Casimir bounds for V₆Cr₃ as a ring of 8 with one edge capped

Sites 1, 2, 3, 6, 7, 9 are V⁴⁺ (s = 1/2); sites 4, 5, 8 are Cr³⁺ (s = 3/2). H = Σ J Sᵢ·Sⱼ over 10 bonds (model values, cm⁻¹):
J = 120 on 1–9, 2–9
J = 20 on 1–2, 2–3, 6–7
J = 10 on 1–8, 3–4, 5–6, 7–8
J = 4 on 4–5
Bound E₀, the lowest of its 4096 energies, by splitting H into solvable pieces.

Bounds are rounded outwards (lower ones down, upper ones up). Gaps, the slack and its shares come from the printed numbers.

If H is a sum of pieces, E₀ is at least the sum of their lowest eigenvalues. S(A) sums the spins on the sites A, so S(A)² = Σ s(s+1) + 2Σ Sᵢ·Sⱼ. Two such spins of sizes a and b, coupled to c (written a ⊗ b → c), have S(A)·S(B) = [c(c+1) − a(a+1) − b(b+1)]/2.

Minimizing each bond, E₀ ≥ −3×20×(1/2)×(1/2 + 1) − 4×10×(1/2)×(3/2 + 1) − 2×120×(1/2)×(1/2 + 1) − 4×(3/2)×(3/2 + 1) = −290. That would need S₁·S(2,8,9) = −2×0.75 − 1.25 = −2.75, below its minimum −1.75.

A star is a site with some of its neighbours. A linear program shares the couplings among stars:
  10 S₁·S(2,8,9) ≥ −10×(1/2)×(5/2 + 1) = −17.5
  10 S₂·S(1,3,9) ≥ −10×(1/2)×(3/2 + 1) = −12.5
  10 S₃·S(2,4) ≥ −10×(1/2)×(2 + 1) = −15
  10 S₆·S(5,7) ≥ −10×(1/2)×(2 + 1) = −15
  10 S₇·S(6,8) ≥ −10×(1/2)×(2 + 1) = −15
  110 S₉·S(1,2) ≥ −110×(1/2)×(1 + 1) = −110
  4 S₄·S₅ ≥ −4×(3/2)×(3/2 + 1) = −15
Pairs in several pieces get their full J: 2×10 = 20 on 1–2, 2–3, 6–7; 110 + 10 = 120 on 1–9, 2–9. So E₀ ≥ −17.5 − 12.5 − 15 − 15 − 15 − 110 − 15 = −200. No weights do better: ⟨Sᵢ·Sⱼ⟩ = −0.25 on 1–2, 2–9; −0.75 on 1–8, 1–9, 2–3, 3–4, 5–6, 6–7, 7–8; −3.75 on 4–5 obeys all such inequalities at this energy. But it makes S(1,2,9)² = 2.25 + 2×(−2×0.25 − 0.75) = −0.25, below its minimum 0.75.

Adding triangles:
  10 S₁·S(8,9) ≥ −10×(1/2)×(2 + 1) = −15
  10 S(1,2,9)² ≥ 10×(1/2)×(3/2) = 7.5
  10 S₂·S(3,9) ≥ −10×(1/2)×(1 + 1) = −10
  10 S₃·S(2,4) ≥ −10×(1/2)×(2 + 1) = −15
  10 S₆·S(5,7) ≥ −10×(1/2)×(2 + 1) = −15
  10 S₇·S(6,8) ≥ −10×(1/2)×(2 + 1) = −15
  90 S₉·S(1,2) ≥ −90×(1/2)×(1 + 1) = −90
  4 S₄·S₅ ≥ −4×(3/2)×(3/2 + 1) = −15
Pairs in several pieces get their full J: 90 + 20 + 10 = 120 on 1–9, 2–9; 2×10 = 20 on 2–3, 6–7. Subtract the squares' s(s+1) terms, 30×0.75 = 22.5. So E₀ ≥ −15 + 7.5 − 10 − 15 − 15 − 15 − 90 − 15 − 22.5 = −190.

Any state's mean energy bounds E₀ from above. A collinear state with 3, 5, 8, 9 down frustrates 1–2, 6–7 and gives −2×30 − 9 − 4×7.5 − 5 + 2×5 = −94. In a coupled state Sᵢ acts as gᵢS(A) (projection theorem), with g = 1 at first. Joining A to B adds the energy K times the product S(A)·S(B), where K = Σ J gᵢgⱼ over the bonds between them:
  Align S(1,2) to 1: g = 1/2, inner bonds 20×0.25 = 5.
  S₃ with S₄, 1/2 ⊗ 3/2 → 1: product (2 − 0.75 − 3.75)/2 = −1.25, K = 10, energy −12.5; g scales by (0.75 − 1.25)/2 = −1/4 and 5/4.
  S(3,4) with S₅, 1 ⊗ 3/2 → 1/2: product (0.75 − 2 − 3.75)/2 = −2.5, K = 4×(5/4) = 5, energy −12.5; g scales by (2 − 2.5)/0.75 = −2/3 and 5/3.
  S(1,2) with S₉, 1 ⊗ 1/2 → 1/2: product (0.75 − 2 − 0.75)/2 = −1, K = 2×120×(1/2) = 120, energy −120; g scales by (2 − 1)/0.75 = 4/3 and −1/3.
  S(1,2,9) with S₈, 1/2 ⊗ 3/2 → 1: product (2 − 0.75 − 3.75)/2 = −1.25, K = 10×(2/3) = 20/3, energy −25/3; g scales by (0.75 − 1.25)/2 = −1/4 and 5/4.
  S(3,4,5) with S₇, 1/2 ⊗ 1/2 → 1: product (2 − 0.75 − 0.75)/2 = 0.25, K = 0, energy 0; g scales by 1/2 and 1/2.
  S(3,4,5,7) with S₆, 1 ⊗ 1/2 → 1/2: product (0.75 − 2 − 0.75)/2 = −1, K = 10×(5/6) + 20×(1/2) = 55/3, energy −55/3; g scales by (2 − 1)/0.75 = 4/3 and −1/3.
  S(1,2,8,9) with S(3…7), 1 ⊗ 1/2 → 1/2: product (0.75 − 2 − 0.75)/2 = −1, K = 20×(−1/6)×(1/9) + 10×(2/3)×(5/4) = 215/27, energy −215/27.
So E₀ ≤ 5 − 2×12.5 − 120 − 25/3 − 55/3 − 215/27 = −4715/27, with S = 1/2.

method | certified E₀ | relative gap to −178.26
10 bonds | ≥ −290.00 | 63%
+ 15 stars | ≥ −200.00 | 12%
+ 1 triangle | ≥ −190.00 | 6.6%
+ mixtures of S(A)², S(B)², S(A)·S(B) (0.8 s) | ≥ −186.93 | 4.9%
SDP, ⟨O†O⟩ ≥ 0 for O linear in the spins (36 moments, <0.1 s) | ≥ −266.77 | 50%
SDP, O quadratic (501 moments, 0.3 s) | ≥ −178.79 | 0.30%
collinear | ≤ −94.00 | 47%
coupled | ≤ −174.62 | 2.0%
diagonalization (blocks ≤ 168, <0.1 s) | −178.27 to −178.26 | 0

Uncertified ⟨Sᵢ·Sⱼ⟩ in the ground state (coupled state in brackets): 0.24 (0.25) on 1–2, −0.87 (−0.83) on 1–8, −0.46 (−0.50) on 1–9, −0.16 (0.02) on 2–3, −0.53 (−0.50) on 2–9, −1.17 (−1.25) on 3–4, −3.09 (−3.13) on 4–5, −1.09 (−0.83) on 5–6, −0.30 (−0.50) on 6–7, −1.10 (−0.83) on 7–8. The last split's slack, −178.26 + 190 = 11.74, divides among its pieces by how far their means in that state (from unrounded correlations) exceed their minima:
piece | mean | minimum | share
10 S₂·S(3,9) | −7.0 | −10 | 26%
4 S₄·S₅ | −12.4 | −15 | 22%
10 S₁·S(8,9) | −13.3 | −15 | 14%
10 S₃·S(2,4) | −13.36 | −15 | 14%
10 S₆·S(5,7) | −13.97 | −15 | 9%
10 S₇·S(6,8) | −14.01 | −15 | 8%
90 S₉·S(1,2) | −89.29 | −90 | 6%
10 S(1,2,9)² | 7.531 | 7.5 | <0.5%
Rounding makes the shares total 99%.

Diagonalization finds S = 1/2 for the ground state. It puts other total spins, led by 3/2, above −173.64, so at least 4.62 cm⁻¹ higher.